A donor in a square quantum well in a strong magnetic field

A unit charge sits at the origin, and the electron is kept to −0.5 < z < 0.5 by hard walls, with no image forces. In effective atomic units the nonrelativistic electron has H = ½(p + A)² − 500 − 1/r, with A = 500(−y, x, 0), so B = 1000, and the lowest Landau level is at 0. In the 3D continuum, enclose E, the lowest level with L_z = −2.

Bounds, including those on constants and percentages, are rounded outwards (lower ones down, upper ones up), as are the least and greatest depths. Gaps and percentages come from the printed numbers.

Binding is measured from the empty well's lowest level, ½π² ≈ 4.934802.

The Landau level n costs 1000n. Let Vₙ(z) be the attraction's element between levels 0 and n. A unit charge at the origin has V₀ = √500·[(3 − 4ζ² + 4ζ⁴)g + 6ζ − 4ζ³]/8, with ζ = √500·|z| and g = √π exp(ζ²) erfc ζ. That peaks at (3/8)√(500π) ≤ 14.87, where (Vₙ/V₀)² = 1/12, 3/128 and 5/512 for n = 1, 2, 3, and falls as 1/|z| − 0.003/|z|³. On n ≥ 1, a computed matrix norm gives 1/r ≤ 0.53n√B, so the attraction and E use at most 0.53/√1000 + 4.9349/1000 ≤ 0.022 of those levels' cost. Completing the square on them puts E between the lowest levels of the 1D wells V₀ and
  W = V₀ + Y/0.978,  Y = Σ Vₙχₙ over all n ≥ 1.
Freezing z gives χₙ = Vₙ/(1000n), and Schur's test allows the smoothed χₙ = (1000n + ½p_z²)⁻¹Vₙ, taken on the whole line. The table's Y is summed from unrounded Vₙ.
z | axial attraction | V₀ | V₁ | V₂ | frozen Y | smoothed Y
0 | ∞ | 14.9 | 4.29 | 2.3 | 0.022 | 0.018
0.02 | 50.0 | 14.0 | 3.63 | 1.7 | 0.015 | 0.013
0.04 | 25.0 | 12.4 | 2.55 | 1.0 | 0.0071 | 0.0072
0.08 | 12.5 | 9.22 | 1.14 | 0.29 | 0.0013 | 0.0016
0.16 | 6.25 | 5.65 | 0.288 | 0.033 | 8.4e-5 | 9.8e-5
0.4 | 2.50 | 2.45 | 0.0252 | 6.2e-4 | 6.3e-7 | 6.6e-7

The nodes of u″ = −q²u, q² = 2(depth + ε), count the levels below ε. Take ε = −3.45 with the frozen W's greatest depth in each step, and ε = −2.21 with V₀'s least. Start from u′(0) = 0, by symmetry, and carry q and u′/u unrounded.
z | greatest | q | final u′/u | least | q | final u′/u
0 to 0.02 | 14.9 | 4.79 | −0.459 | 14 | 4.86 | −0.473
0.02 to 0.04 | 14.1 | 4.62 | −0.895 | 12.3 | 4.49 | −0.886
0.04 to 0.05 | 12.4 | 4.23 | −1.08 | 11.4 | 4.29 | −1.08
0.05 to 0.07 | 11.6 | 4.04 | −1.44 | 9.9 | 3.92 | −1.42
0.07 to 0.09 | 9.93 | 3.60 | −1.75 | 8.58 | 3.57 | −1.72
0.09 to 0.11 | 8.61 | 3.21 | −2.03 | 7.51 | 3.26 | −2.00
0.11 to 0.14 | 7.54 | 2.86 | −2.42 | 6.28 | 2.85 | −2.39
0.14 to 0.18 | 6.3 | 2.39 | −2.94 | 5.1 | 2.40 | −2.90
0.18 to 0.22 | 5.12 | 1.83 | −3.48 | 4.29 | 2.04 | −3.48
0.22 to 0.29 | 4.31 | 1.31 | −4.77 | 3.33 | 1.50 | −4.81
0.29 to 0.5 | 3.34 | 0.469i | −2530 | 1.97 | 0.693i | 2040 (after a node)
With 0 and 1 nodes in z > 0, −3.45 ≤ E ≤ −2.21.

With fine steps, and χ₁ to χ_N smoothed and used in the trial f(z)(|0⟩ + Σχₙ|n⟩):
N | lower | upper | gap/binding | seconds
0 | −2.8551 | −2.8510 | 0.053% | 0.2
1 | −2.85484 | −2.85393 | 0.012% | 0.2
3 | −2.85481 | −2.85430 | 0.0065% | 0.2
10 | −2.85480 | −2.85435 | 0.0058% | 0.2
40 | −2.85480 | −2.85435 | 0.0058% | 0.2
Relative gaps use the electron's binding energy at the best upper bound, 7.789152. The adiabatic approximation, which keeps V₀ alone, has its level between −2.85134 and −2.85101. So the fine steps account for a gap of at most 0.0043%, and that approximation misses between 0.038% and 0.049% of the binding.

The adiabatic state has ⟨V₀⟩ ≈ 8.06 and √⟨z²⟩ ≈ 0.165 (uncertified), and rms distance from the axis √(6/1000) ≈ 0.0775.

Varying the lower wall's z at fixed width:
lower wall's z | lower | upper
0 | 2.51917 | 2.51937
−0.125 | 1.02815 | 1.02846
−0.25 | −1.06751 | −1.06711
−0.375 | −2.43414 | −2.43370
−0.5 | −2.85480 | −2.85435